Rotational levels of ⁹Be¹³⁰Te up to J = 80

For the ¹Σ⁺ state of ⁹Be¹³⁰Te, let ρ = r/(2.109 Å) > 0 be the scaled bond length and z = 1 − 1/ρ. At rotational quantum number J, in cm⁻¹,

H_J = 0.4497(−d²/dρ² + J(J + 1)/ρ²) + V, V = 268300z² − 248000z³ − 575000z⁴ − 83000z⁵ + 9600000z⁶.

The constant B = 0.4497 belongs to the reduced mass 8.4275 u. V was fitted to CCSD(T)/def2-TZVPP energies from 1.82 to 2.50 Å (rms error 5 cm⁻¹ about its unrounded minimum) and made to keep a single well outside that range; the rounded numbers define H_J.

Bound the lowest eigenvalue E(J) for J ≤ 80, and the rotational constant B₀ = 0.4497⟨1/ρ²⟩ of the J = 0 state. All claims are about this model, not about experiment.

Bounds, including the coefficients of linear ones, the range of B₀'s percentage change and any figure marked "at least", are rounded outwards (lower ones down, upper ones up). Gaps and percentages come from the printed numbers.

By Sturm's theorem V ≥ 206350z² for all z < 1. The right side is Kratzer's potential, 206350/ρ² − 412700/ρ + 206350. Its 1/ρ² term joins the centrifugal one, leaving a Coulomb problem at any J. With g = 206350/0.4497 = 458861.463 and n = ½ + √(g + (J + ½)²),

E(J) ≥ 206350·(1 − g/n²).

At J = 0, n = 677.893322 and E ≥ 304.3; at J = 80, n = 682.659595 and E ≥ 3171.5. The curve 206000z², also under V and with its own g = 458083.167, gives a lower bound β on the next level when n is raised by 1.

Trial functions ρ^p exp(−bρ) have rational moments. For J = 0 take p = 769.7 and b = 768, so that (1539.4 − k)⟨zᵏ⁺¹⟩ = (3.4 − 2k)⟨zᵏ⟩ + k⟨zᵏ⁻¹⟩ and ⟨z⟩ = 0.00221, ⟨z²⟩ = 0.000652036, ⟨z³⟩ = 2.62×10⁻⁶, ⟨z⁴⟩ = 1.27×10⁻⁶, ⟨z⁵⟩ = 3.02×10⁻⁹ and ⟨z⁶⟩ = 4.12×10⁻⁹. The kinetic energy is 0.4497·768²/1538.4 = 172.415 and ⟨V⟩ = 174.941 − 0.649 − 0.730 − 0.0003 + 0.040. The sum ε, rounded up below, is an upper bound, and with the variance σ² Temple's lower bound is ε − σ²/(β − ε).

J | Kratzer's bound | p | b | ε | σ² | β | Temple's bound
0 | 304.3 | 769.7 | 768 | 346.02 | 101 | 910.1 | 345.83
20 | 492.6 | 769.2 | 767 | 534.05 | 102 | 1097.6 | 533.86
40 | 1037.6 | 767.8 | 764 | 1078.72 | 104 | 1640.1 | 1078.53
60 | 1933.6 | 766.4 | 760 | 1975.59 | 108 | 2532.2 | 1975.39
80 | 3171.5 | 760 | 750 | 3217.30 | 117 | 3764.6 | 3217.08

At J = 80 the gap between the bounds, relative to the rotational energy 2871, is 1.6% with Kratzer's curve (200 ms) and 0.0077% with Temple's (70 ms, given β). Mixing in the powers ρ^(p−2) to ρ^(p+2) gives [3217.240620, 3217.240688], or 2.4×10⁻⁶% (4 ms, given β, p and b), and with ρ^(p−4) to ρ^(p+4) the gap is 3.5×10⁻⁸% (6 ms). Those nine functions give 345.967678 ≤ E(0) ≤ 345.967679, 533.998658 ≤ E(20) ≤ 533.998659, 1078.666404 ≤ E(40) ≤ 1078.666405, 1975.530635 ≤ E(60) ≤ 1975.530636 and 3217.240678 ≤ E(80) ≤ 3217.240679.

H_J is linear in λ = J(J + 1), so E is a minimum of linear functions and concave in λ. It lies above the chord from λ = 0 to 6480, and below the line given by the J = 0 trial function, whose ⟨1/ρ²⟩ is 1536²/(1539.4·1538.4). For all 81 values of J at once,

345.967 + 0.443097λ ≤ E(J) ≤ 346.02 + 0.448007λ.

At J = 40 (λ = 1640) this reads 1072.64608 ≤ E ≤ 1080.75148. The chord loses 6.0 there, against 41 for Kratzer's curve.

B₀ is the slope at λ = 0, so it lies between the slopes of the chords on either side. The operator is just as well defined for the unphysical λ = ±¼. Thirteen functions give E ≥ 345.855675646 at λ = −¼, E ≤ 345.967678543 at 0 and E ≥ 346.079681344 at ¼, so 0.44801120 ≤ B₀ ≤ 0.44801159. Zero-point motion thus changes the rotational constant of ⁹Be¹³⁰Te by −0.3756% to −0.3754%. Dunham's first-order estimate, with ω = 2√(0.4497·268300) and a₁ = −248000/268300 − 2, is B + 3B²(1 + a₁)/ω = 0.44801947, too high by at least 7.8×10⁻⁶.

Concavity also makes the rigid rotor E(0) + B₀λ an upper bound. Its certified excess, beside the usual centrifugal estimate (0.4497²/268300)λ², is:

J | excess | estimate
20 | [0.13372, 0.13389] | 0.132961
40 | [2.03964, 2.04029] | 2.0273
60 | [10.1580, 10.1595] | 10.0969
80 | [31.8395, 31.8422] | 31.650

At J = 80 the estimate is too low by at least 0.18.

Gaps and ratios use the printed bounds unless stated. Intermediate decimals and uncertified values are each rounded from full precision.